Frustrating spins 1/2 and 1 on a gyroelongated triangular bipyramid

Sites 1…6 have spin s = 1; sites 7, 8 have spin s = 1/2. H = Σ J Sᵢ·Sⱼ over 18 bonds:
J = 1 on 1–4, 1–5, 2–5, 2–6, 3–4, 3–6
J = −1 on 1–7, 2–7, 3–7, 4–8, 5–8, 6–8
J = x on 1–2, 1–3, 2–3, 4–5, 4–6, 5–6
As x rises from 0, bound the first point x* at which the ground state's total spin changes.

Bounds are rounded outwards (lower ones down, upper ones up), and the intercepts and slopes of the states' lines are rounded up.

Write H = A + xB. For x ≤ 0, Lieb–Mattis applies to the sublattices {1,2,3,7} and {4,5,6,8}, of spins 3×1 + 1/2 = 7/2 and 3×1 + 1/2 = 7/2, so S = 0. Let E be the lowest energy with S = 0, and F that of the other 7 sectors. Certified diagonalization (<0.1 s) gives, at x = 0:
S | multiplets | energy ≥ | slope ⟨B⟩ ≤
0 | 51 | −11.219 | 5.473
1 | 127 | −10.809 | 5.473
2 | 145 | −9.937 | 5.488
3 | 113 | −8.531 | 5.539
The 4 sectors left out have energy ≥ −6.530.

Split B into solvable pieces, with S(…) summing spins:
  0.5 S(1,2,3)² ≥ 0; likewise S(4,5,6)²
Subtract the squares' s(s+1) terms, 3×2 = 6. So B ≥ −6. By Weyl, F ≥ −10.809 − 6x while E's state at x = 0 gives E ≤ −11.218 + 5.473x, so x* ≥ 0.409/11.473 ≥ 0.0356.

E and F are concave, so they lie above their chords and below their states' lines ⟨A⟩ + x⟨B⟩. The spin holds while one of E's lines is under F's chords, and has changed once one of F's lines is under E's chords.
x = 2: E ≥ −14.015 with line −4.019 − 4.997x, and F ≥ −13.915 (S = 1) with line −3.763 − 5.075x.
  −11.218 + 5.473x minus F's chord is −0.409 at 0 and 13.643 at 2, so x* ≥ 2×0.409/14.052 ≥ 0.058.
x = 1: E ≥ −9.369 with line −5.219 − 4.149x, and F ≥ −9.174 (S = 1) with line −4.872 − 4.301x.
  −11.218 + 5.473x minus F's chord is −0.409 at 0 and 3.429 at 1, so x* ≥ 1×0.409/3.838 ≥ 0.10.
x = 0.5: E ≥ −8.771 with line −10.619 + 3.699x, and F ≥ −8.379 (S = 1) with line −10.155 + 3.556x.
  [0, 0.5] is safe: at worst, where two of E's lines meet at 0.599/1.774, −9.370 < −9.168.
  −10.619 + 3.699x minus F's chord is −0.3905 at 0.5 and 2.254 at 1, so x* ≥ 0.5 + 0.5×0.3905/2.6445 ≥ 0.57.
x = 0.8: E ≥ −8.614 with line −6.14 − 3.09x, and F ≥ −8.369 (S = 1) with line −5.542 − 3.532x.
  −10.619 + 3.699x minus F's chord is −0.3905 at 0.5 and 0.7092 at 0.8, so x* ≥ 0.5 + 0.3×0.3905/1.0997 ≥ 0.60.
x = 0.6: E ≥ −8.4679 with line −9.7491 + 2.1357x, and F ≥ −8.099 (S = 1) with line −9.1578 + 1.7649x.
  [0.6, 0.8] is safe: at worst, where two of E's lines meet at 3.6091/5.2257, −8.274 < −8.222.
  [0.8, 1] is safe: at worst, where two of E's lines meet at 0.921/1.059, −8.827 < −8.650.
  −5.219 − 4.149x minus F's chord is −0.194 at 1 and 0.398 at 2, so x* ≥ 1 + 1×0.194/0.592 ≥ 1.32.
x = 1.5: E ≥ −11.5966 with line −4.5931 − 4.6689x, and F ≥ −11.4543 (S = 1) with line −4.3166 − 4.7583x.
  [1, 1.5] is safe: at worst, where two of E's lines meet at 0.6259/0.5199, −10.213 < −10.104.
  [1.5, 2] is safe: at worst, where two of E's lines meet at 0.5741/0.3281, −12.762 < −12.684.

So S = 0 for every x up to 2, and x* is larger, if it exists. Classical spins start to cant near 0.500. Further diagonalization finds a ground state with S = 0 at x = 3, 5 and 10.